Free energy of the spin-½ Heisenberg antiferromagnet in a field on the honeycomb lattice with two types of bond at T = 4

The infinite honeycomb lattice has sites A to F in each cell (x,y). With a bare letter meaning cell 0, the bonds of type 1 are the translates of A–B, A–F(0,−1), B–E(1,−1), C–D(−1,0), C–E and D–F; those of type 2 are the translates of A–C, B–D and E–F. Each site has Pauli matrices σ = (X, Y, Z), and H is the sum of σᵢ·σⱼ over bonds of type 1, (1/4) σᵢ·σⱼ over bonds of type 2 and −4 Zᵢ over sites. Bound f = −T ln tr e^(−H/T) per site.

Bounds are rounded outwards (lower ones down, upper ones up). Gaps and their scale Δ come from the printed numbers, and Δ is rounded up.

Cover the lattice with copies of a tile of N sites. The product of their Gibbs states gives Nf ≤ −T ln tr e^(−H_tile/T) + ⟨cut bonds⟩ (Gibbs–Bogoliubov). For a lower bound, put bonds related by H's symmetries in one class, and divide each coupling in the tile by the share of its class that the tiles keep. H is then the mean of that tiling's symmetric images, and as f is concave in H, Nf is at least the scaled tile's free energy.

The tile 1 = D, 2 = F, 3 = C(1,0), 4 = E(1,0), 5 = A(0,1), 6 = B(0,1) has these levels, with Sᶻ = ΣZᵢ/2.
total spin 0: −4 − 2√13, −6, −2 (×2), −4 + 2√13
total spin 1: −4 − 2√5, −1 − √17 (×2), −4 (×2), −4 + 2√5, 2, −1 + √17 (×2)
total spin 2: −2, 0 (×2), 4 (×2)
total spin 3: 6
These are without the field, which adds −8 Sᶻ.
The trace is 2e^(9/2) + e^(4.12) + 2e^(4) + 2e^(3.28) + 4e^(3) + … ≈ 604.8, and the cut bonds add 0.217, so f ≤ −4.2337. It lacks a class of bond, and so gives no lower bound.

These are the bounds from the tiles found to keep the most squared coupling, with times that leave out that search.
N | bonds kept | f ≥ | f ≤ | time
6 | 6 of 9 | – | −4.2337 | 0.03 s
12 | 13 of 18 | −4.2960 | −4.2350 | 4 s

Now order the sites by y, then x, then letter. Give each a shield, a few earlier sites, and let h be its bonds to earlier sites plus its field. By strong subadditivity, f is at least the mean over sites of ⟨h⟩ − T[S(site and shield) − S(shield)]. Each term alone is at least −T ln λmax(R), where R is e^(−h/T) traced over the site.
A has the earlier neighbour F(0,−1), and R has eigenvalues 2.722, 4.029. Its shield then grows by E(1,−1), D(−1,0), F(−1,0).
B has the earlier neighbours A, E(1,−1), and R has eigenvalues 2.535, 3.086, 3.807, 5.292. Its shield then grows by F(1,−1), D(−1,0).
C has the earlier neighbours A, D(−1,0), and R has eigenvalues 2.632, 2.834, 3.842, 4.260. Its shield then grows by F(−1,0), B.
D has the earlier neighbour B, and R has eigenvalues 2.952, 3.252. Its shield then grows by C, F(1,−1), E(2,−1).
E has the earlier neighbour C, and R has eigenvalues 2.722, 4.029. Its shield then grows by F(−1,0), D, E(−1,0).
F has the earlier neighbours E, D, and R has eigenvalues 2.632, 2.834, 3.842, 4.260. Its shield then grows by F(1,−1), E(2,−1).
So −(2/3) ln(4.029 × 5.292 × 4.260 × 3.252 × 4.029 × 4.260) gives f ≥ −5.69. The Markov entropy decomposition instead minimizes that mean over density matrices that agree wherever their images under H's symmetries overlap, with shields grown to k sites. Its gap to the best tiling's f ≤ −4.2350 is given relative to Δ = 1.48, the most that the best lower bound lets f lie below −T ln 2.
k | unknown averages | f ≥ | gap/Δ | time
1 | 16 | −4.2773 | 2.9% | 0.3 s
2 | 28 | −4.2552 | 1.4% | 0.2 s
3 | 138 | −4.2490 | 0.95% | 0.4 s
4 | 666 | −4.2487 | 0.93% | 2 s

These are some uncertified averages in the density matrices that attain those bounds, with a dash where none of them holds the sites.
average | k = 1 | k = 2 | k = 4
⟨XX⟩ on A, B | −0.218 | −0.198 | −0.195
⟨ZZ⟩ on A, B | 0.124 | 0.135 | 0.139
⟨XX⟩ on A, C | −0.081 | −0.077 | −0.046
⟨ZZ⟩ on A, C | 0.217 | 0.223 | 0.236
⟨Z⟩ on A | 0.511 | 0.516 | 0.518
⟨ZZ⟩ on A, E(1,−1) | 0.361 | 0.278 | 0.280
⟨ZZ⟩ on F(0,−1), E(1,−1) | – | 0.262 | 0.264
⟨ZZ⟩ on A, D(−1,0) | 0.328 | 0.339 | 0.272
⟨ZZ⟩ on D, C | – | 0.260 | 0.267

For comparison, the high-temperature series −T ln 2 − (611/64)T⁻¹ + (2175/128)T⁻² + (93443/6144)T⁻³ is no bound. It is set beside the bounds on f here.
T | k = 3 ≥ | tiles ≤ | series
16 | −11.620 | −11.617 | −11.617
8 | −6.480 | −6.473 | −6.443
4 | −4.249 | −4.235 | −3.860
2 | −3.411 | −3.379 | −0.011
1 | −3.135 | −3.082 | 21.961